Casimir bounds for Cu₅ as an edge-capped cubane

All 5 sites are Cu²⁺ (s = 1/2). H = Σ J Sᵢ·Sⱼ over 8 bonds (model values, cm⁻¹):
J = 60 on 1–3, 1–4, 2–3, 2–4
J = 40 on 1–5, 2–5
J = 30 on 1–2, 3–4
Bound E₀, the lowest of its 32 energies, by splitting H into solvable pieces.

Bounds are rounded outwards (lower ones down, upper ones up). Gaps, the slack and its shares come from the printed numbers.

If H is a sum of pieces, E₀ is at least the sum of their lowest eigenvalues. S(A) sums the spins on the sites A, so S(A)² = Σ s(s+1) + 2Σ Sᵢ·Sⱼ. Two such spins of sizes a and b, coupled to c (written a ⊗ b → c), have S(A)·S(B) = [c(c+1) − a(a+1) − b(b+1)]/2. Images are under the 4 symmetries generated by (3 4) and (1 2).

Minimizing each bond, E₀ ≥ −2×30×(1/2)×(1/2 + 1) − 4×60×(1/2)×(1/2 + 1) − 2×40×(1/2)×(1/2 + 1) = −285. That would need S₁·S(2,3,4,5) = −4×0.75 = −3, below its minimum −1.5.

A star is a site with some of its neighbours. A linear program shares the couplings among stars:
  15 S₁·S(2,3,4,5) ≥ −15×(1/2)×(2 + 1) = −22.5; likewise S₂·S(1,3,4,5)
  25 S₁·S(3,4,5) ≥ −25×(1/2)×(3/2 + 1) = −31.25; likewise S₂·S(3,4,5)
  15 S₃·S(1,2,4) ≥ −15×(1/2)×(3/2 + 1) = −18.75; likewise S₄·S(1,2,3)
  5 S₁·S(3,4) ≥ −5×(1/2)×(1 + 1) = −5; likewise S₂·S(3,4)
Pairs in several pieces get their full J: 2×15 = 30 on 1–2, 3–4; 25 + 2×15 + 5 = 60 on 1–3; 25 + 15 = 40 on 1–5 (and pairs equivalent by symmetry). So E₀ ≥ −2×22.5 − 2×31.25 − 2×18.75 − 2×5 = −155. No weights do better: ⟨Sᵢ·Sⱼ⟩ = −0.25 on 1–2, 1–5, 2–5, 3–4; −0.5 on 1–3, 1–4, 2–3, 2–4 obeys all such inequalities at this energy. But it makes S(1,2,3,4)² = 3 + 2×(−2×0.25 − 4×0.5) = −2, below its minimum 0.

Adding triangles and tetrahedra:
  (100/3) S₁·S(3,4,5) ≥ −(100/3)×(1/2)×(3/2 + 1) = −125/3; likewise S₂·S(3,4,5)
  (35/3) S(1,2,3,4)² ≥ 0
  (10/3) S(1,2,5)² ≥ (10/3)×(1/2)×(3/2) = 5/2
  (5/3) S(1,3,4)² ≥ (5/3)×(1/2)×(3/2) = 5/4; likewise S(2,3,4)²
Pairs in several pieces get their full J: 70/3 + 20/3 = 30 on 1–2; 100/3 + 70/3 + 10/3 = 60 on 1–3; 100/3 + 20/3 = 40 on 1–5; 70/3 + 2×10/3 = 30 on 3–4 (and pairs equivalent by symmetry). Subtract the squares' s(s+1) terms, (200/3)×(3/4) = 50. So E₀ ≥ −2×125/3 + 5/2 + 2×5/4 − 50 = −385/3. Bicliques such as S(1,2)·S(3,4,5) gain nothing.

S(A)², S(B)² and S(A)·S(B) commute, so mixed pieces are solvable too, bonded or not:
  40 S(1,2)·S(3,4,5) + 15 S(1,2)² is least at 1 ⊗ 3/2 → 1/2: 40×(−2.5) + 15×2 = −70
  20 S₁·S(3,4) + 7.5 S(3,4)² is least at 1/2 ⊗ 1 → 1/2: 20×(−1) + 7.5×2 = −5 [2 images]
Pairs in several pieces get their full J: 40 + 20 = 60 on 1–3; 2×15 = 30 on 3–4 (and pairs equivalent by symmetry). Subtract the squares' s(s+1) terms, 60×0.75 = 45. So E₀ ≥ −70 − 2×5 − 45 = −125.

Any state's mean energy bounds E₀ from above. A collinear state with 3, 4, 5 down frustrates 1–2, 3–4 and gives −4×15 − 2×10 + 2×7.5 = −65. In a coupled state Sᵢ acts as gᵢS(A) (projection theorem), with g = 1 at first. Joining A to B adds the energy K times the product S(A)·S(B), where K = Σ J gᵢgⱼ over the bonds between them:
  Align S(1,2) to 1: g = 1/2, inner bonds 30×0.25 = 7.5.
  Align S(3,4,5) to 3/2: g = 1/3, inner bonds 30×0.25 = 7.5.
  S(1,2) with S(3,4,5), 1 ⊗ 3/2 → 1/2: product (0.75 − 2 − 3.75)/2 = −2.5, K = 4×60×(1/3)×(1/2) + 2×40×(1/3)×(1/2) = 160/3, energy −400/3.
So E₀ ≤ 2×7.5 − 400/3 = −355/3, with S = 1/2.

method | certified E₀ | relative gap to −119.6410
8 bonds | ≥ −285.00 | 138%
+ 31 stars | ≥ −155.00 | 30%
+ 6 triangles and tetrahedra | ≥ −128.34 | 7.3%
+ 6 bicliques | ≥ −128.34 | 7.3%
3 pieces as above | ≥ −125.00 | 4.5%
SDP, ⟨O†O⟩ ≥ 0 for O linear in the spins (5 moments, <0.1 s) | ≥ −195.01 | 63%
SDP, O quadratic (11 moments, <0.1 s) | ≥ −119.6411 | <0.001%
collinear | ≤ −65.00 | 46%
coupled | ≤ −118.33 | 1.1%
diagonalization (blocks ≤ 5, <0.1 s) | −119.6411 to −119.6410 | 0

Uncertified ⟨Sᵢ·Sⱼ⟩, averaged over images, in the ground state (coupled state in brackets): 0.250 (0.250) on 1–2, −0.447 (−0.417) on 1–3, −0.342 (−0.417) on 1–5, 0.250 (0.250) on 3–4. The last split's slack, −119.641 + 125 = 5.359, divides among its pieces by how far their means in that state (from unrounded correlations) exceed their minima:
piece | mean | minimum | share with images
20 S₁·S(3,4) + 7.5 S(3,4)² | −2.89 | −5 | 79%
40 S(1,2)·S(3,4,5) + 15 S(1,2)² | −68.87 | −70 | 21%

Diagonalization finds S = 1/2 for the ground state. It puts other total spins, led by 3/2, above −40.83, so at least 78.811 cm⁻¹ higher.